Gap of a frustration-free condensate with 4 modes

N bosons with annihilators a, b, c, d have the Hamiltonian H/N, where H = B₁†B₁ + B₂†B₂ + 2B₃†B₃ + B₄†B₄ + B₅†B₅ + B₆†B₆ and
B₁ = a² − b²
B₂ = a² − bc
B₃ = ab − ad
B₄ = ac − cd
B₅ = ad − c²
B₆ = bc − bd
Bound the least nonzero level Δ as N → ∞.

All bounds are rounded outwards (lower ones down, upper ones up). The percentage width comes from the printed bounds.

H is a sum of positive terms hᵢⱼ, one for each pair of particles. On monomials in the creation operators it acts by differentiation, and is an integer matrix. Two particles: H = [[4,−2,−1,0], [−2,2,0,0], [−2,0,2,−1], [0,0,−1,1]] on a²,b²,bc,bd; H = [[2,−2,0], [−2,3,−2], [0,−1,2]] on ab,ad,c²; H = [[1,−1], [−1,1]] on ac,cd; and H = 0 on any other pair. So a pair term has norm at most 5.67.

Upper bounds. A condensate φ on which every B vanishes has zero energy. Move one boson to an eigenvector of the weighted sum of ∇B∇Bᵀ/|φ|². That state is an eigenstate of H/N up to an error of order 1/√N, so each nonzero eigenvalue x is at least Δ. For example, by amplitudes a:b:c:d,
0:0:0:1 has [[3,0,0,0], [0,1,0,0], [0,0,1,0], [0,0,0,0]], x(x − 1)²(x − 3) = 0, so Δ ≤ 1.
1:1:1:1 has [[10,−6,−4,0], [−6,7,1,−2], [−4,1,6,−3], [0,−2,−3,5]]/4, x(16x³ − 112x² + 221x − 130) = 0, so Δ ≤ 1.137.

Lower bounds. H² sums products of pair terms that coincide (≥ 0), share one particle (T) or are disjoint (R ≥ 0). If T + tR ≥ κH for n particles and some fixed t, averaging over the n-subsets of N particles gives T + tR(n − 3)/(N − 3) ≥ κH(N − 2)/(n − 2). For large N the left side is at most H², so Δ ≥ κ/(n − 2).

Lower bounds on Δ as n grows. Knabe's version uses only the n-particle gap ε and the pair term's norm, and the other columns are κ/(n − 2):
n | largest matrix | gap ε of H ≥ | Knabe (ε − 5.67)/(n − 2) | t = 0 | t = 1 | t = 100 | seconds
3 | 19 | 0.7782 | none | fails (≈ −2.4) | fails (≈ −2.4) | fails (≈ −2.4) | 0.02
4 | 34 | 1.995 | none | fails (≈ −1.1) | fails (≈ −0.54) | 0.555 | 0.03
5 | 55 | 2.985 | none | fails (≈ −0.52) | 0.150 | 0.866 | 0.03
7 | 119 | 4.864 | none | 0.000386 | 0.568 | 0.981 | 0.07
10 | 285 | 7.918 | 0.281 | 0.296 | 0.755 | 0.9958 | 0.3

So 0.9958 ≤ Δ ≤ 1, a width of 0.42% of the upper bound. A worst state (uncertified) at n = 10, t = 100 has mean composition ≈0:<1:10:90%, against 0:0:0:100% for the best condensate above.